The saturation field of the spin-½ Heisenberg J₁–J₂ chain with ring exchange

Each site n ∈ ℤ has a spin Sₙ of length ½ (ħ = 1), and

H = H₀ − h Sᶻ_total, with H₀ = Σₙ [Sₙ·Sₙ₊₁ + 0.25 Sₙ·Sₙ₊₂ − 0.2 R(Sₙ, Sₙ₊₁, Sₙ₊₃, Sₙ₊₂)],

where R is the cyclic permutation of four spins plus its inverse. Bracket h_sat, the least h at which the polarized state is a ground state.

Bounds and percentage ranges are rounded outwards (lower ends down, upper ends up). Excesses come from the printed numbers.

The polarized state has ⟨H₀⟩ = 1/4 + 0.25 × 1/4 − 0.2 × 2 = −0.0875 per site. A magnon (one spin lowered by a step) of momentum k costs h + T(k), with T(k) = 0.35 + 0.2 cos k − 0.55 cos 2k.

With u = cos k, h + T = h − 1.1u² + 0.2u + 0.9. This is h at k = 0 and h − 0.4 at k = π. Over all k, the largest root in h occurs at k = π. Below it a magnon lowers the energy, so h_sat ≥ h₁ = 0.4, where h + T = −1.1(u + 1)(u − 13/11).

N magnons that change H₀ by E prove h_sat ≥ −E/N. On Bloch sums of the magnon pairs S₁S₃, S₁S₄, S₁S₅ and S₁S₆ with momentum 0, H₀ changes by [[0.15, 0.6, −0.55, 0], [0.6, 0.3, 0.2, −0.55], [−0.55, 0.2, 0.7, 0.2], [0, −0.55, 0.2, 0.7]], with lowest level at most −0.7271, so h_sat ≥ 0.3635, not yet above h₁. Each row below limits the span from the first magnon to the last, in sites, which cramps the larger N.

N | greatest span | states | momentum | mean span | h_sat ≥ | above h₁?
2 | 48 | 48 | 0 | 4.4 | 0.4395 | yes
3 | 24 | 276 | π | 6.5 | 0.4804 | yes
4 | 16 | 560 | π | 6.4 | 0.5360 | yes
5 | 12 | 495 | 0 | 8.7 | 0.5703 | yes
6 | 12 | 792 | π | 10.5 | 0.5680 | yes

The five magnons favour S₁S₄S₅S₇S₁₀ (4.4%), S₁S₄S₆S₇S₁₀ (4.4%) and S₁S₃S₄S₆S₉ (3.7%), with the rest spread over other configurations. A matrix-product state of bond dimension 16 has ⟨H₀⟩ ≤ −0.44010 and ⟨Sᶻ⟩ ≥ 0.00000 per site, which gives h_sat ≥ (−0.0875 + 0.44010)/(0.5 − 0.00000) ≥ 0.7052.

From above, H is the sum of the translates of

K = (1/3) (S₁·S₂ + S₂·S₃ + S₃·S₄) + (1/8) (S₁·S₃ + S₂·S₄) − (1/5) R(S₁, S₂, S₄, S₃) − h[(1/4) (Sᶻ₁ + Sᶻ₂ + Sᶻ₃ + Sᶻ₄)],

whose polarized state lies below all its states with 1, 2, 3 and 4 magnons beyond h ≈ 0.769, 1.443, 0.256 and 0.000, so h_sat ≤ 1.443. Longer runs of sites, and added terms that cancel between translates, give these upper bounds:

cluster | equal shares | best terms added | excess over 0.7052 | time
S₁…S₄ | 1.443 | 0.890 | 26% | 0.03 s
S₁…S₅ | 1.076 | 0.85001 | 21% | 0.04 s
S₁…S₆ | 1.027 | 0.85001 | 21% | 0.05 s
S₁…S₇ | 0.949 | 0.761 | 7.9% | 0.2 s
S₁…S₈ | 0.912 | 0.761 | 7.9% | 1 s

So 0.7052 ≤ h_sat ≤ 0.761, which exceeds h₁ by 76.3 to 90.3%. The lower bound comes from the matrix-product state, and the upper from the row S₁…S₇, by separate certificates that are not printed.